Quantum energy of a crystal with the triangular structure at T = 1/4

An infinite planar crystal has lattice vectors (1, 0) and (0, 1) along two unit axes at 60°, with A of mass 1 at (0, 0). Each pair along a unit vector n has energy ½κ(n·(u − u′))² in its in-plane displacements, with κ = 4 at distance 1 and κ = 1 at distance √3. With ħ and Boltzmann's constant 1, bound W, the excess of the quantum over the classical mean energy per mode.

Bounds are rounded outwards (lower ones down, upper ones up), and the gaps between them come from the printed numbers.

W is the mean of g = T(y coth y − 1), y = 2√x, over the eigenvalues x = ω² of D, the matrix of force constants. As a sum of 2Tx/(x + ν²) over Matsubara frequencies ν, g(x) has derivatives of alternating sign. Since (a − b)² ≤ 2a² + 2b² for each spring, x is at most twice the highest ω² of one atom with the rest clamped, so x ≤ 30.

Each site has six springs of 4 and six springs of 1, so its own block of D has eigenvalues 15, 15 and it adds to tr D² 2×15² + 6×16 + 6×1 = 552.

For k = 0, 1, …, the moments mₖ = ⟨xᵏ⟩ begin 1, 15, 276, 22443/4, 483903/4, 21647115/8, 495780033/8, 92289577689/64. The means of (30 − x)xᵏ begin 15, 174, 10677/4, 189387/4, 7387065/8, 153633417/8.

A Gauss, Radau or Lobatto rule replaces the spectrum by a few weighted nodes with the same moments up to order K, fixing none, one or both ends of x's range as nodes. The others are the roots of a polynomial that is orthogonal under the weight which vanishes at those ends. The rule integrates a Hermite interpolant of g, whose remainder has one sign, so rules with a node at 0 give lower bounds and the others upper bounds.
K = 1: Lobatto gives (1/2) g(0) + (1/2) g(30), so W ≥ 1.244.
   Gauss gives g(15), so W ≤ 1.687.
K = 2: Radau gives (17/92) g(0) + (75/92) g(92/5), so W ≥ 1.544.
   Radau gives (75/92) g(58/5) + (17/92) g(30) ≈ 1.1845 + 0.4599, so W ≤ 1.645.
K = 3: Lobatto gives 0.1219 g(0) + 0.77373 g(3559/232) + 0.10435 g(30) ≈ 0 + 1.3218 + 0.2597, so W ≥ 1.581.
   Gauss, from the roots of 68x² − 1961x + 10647, gives 0.4595 g(7.254) + 0.54054 g(21.584) ≈ 0.5039 + 1.1205, so W ≤ 1.625.
K = 4: Radau, from the roots of 14196x² − 473012x + 3393407, gives 0.06375 g(0) + 0.51630 g(10.454) + 0.4199 g(22.87) ≈ 0 + 0.7056 + 0.8991, so W ≥ 1.604.
   Radau, from the roots of 17356x² − 436892x + 1979447, gives 0.35766 g(5.926) + 0.59419 g(19.25) + 0.048146 g(30) ≈ 0.346 + 1.155 + 0.120, so W ≤ 1.621.
K = 5: Lobatto, from the roots of x² − 30.79500x + 200.3035, gives 0.05250 g(0) + 0.455287 g(9.33289) + 0.470323 g(21.4621) + 0.02189 g(30) ≈ 0 + 0.58163 + 0.97186 + 0.05448, so W ≥ 1.6079.
   Gauss, from the roots of 865292x³ − 34691664x² + 375832794x − 917529735, gives 0.17769 g(3.4398) + 0.475997 g(13.0737) + 0.346315 g(23.5789) ≈ 0.12055 + 0.74155 + 0.75424, so W ≤ 1.6164.

Gaps are relative to the last row's midpoint, W ≈ 1.61, and some odd K are skipped.
K | W ≥ | W ≤ | gap/W
6 | 1.6117 | 1.6156 | 0.24%
7 | 1.6126 | 1.6148 | 0.14%
8 | 1.6133 | 1.6145 | 0.075%
10 | 1.61381 | 1.61413 | 0.020%
12 | 1.613928 | 1.614019 | 0.0057%
14 | 1.613962 | 1.613989 | 0.0017%
16 | 1.6139711 | 1.6139789 | 0.00048%
18 | 1.6139739 | 1.6139763 | 0.00015%
These rules and 18 exact moments took 0.2 s. The Wigner–Kirkwood series begins 5 − 368/15 + 59848/315 − 122896/75 ≈ −1468, with growing terms. At K = 8, knowing only x ≤ 60 gives W ≤ 1.6147, and having no ceiling W ≤ 1.6148, which multiply the gap by 1.2 and 1.3.

The derivatives of √x alternate too, so the K = 18 rules put the zero-point energy per mode at 1.86209 ≤ ⟨ω⟩/2 ≤ 1.86275.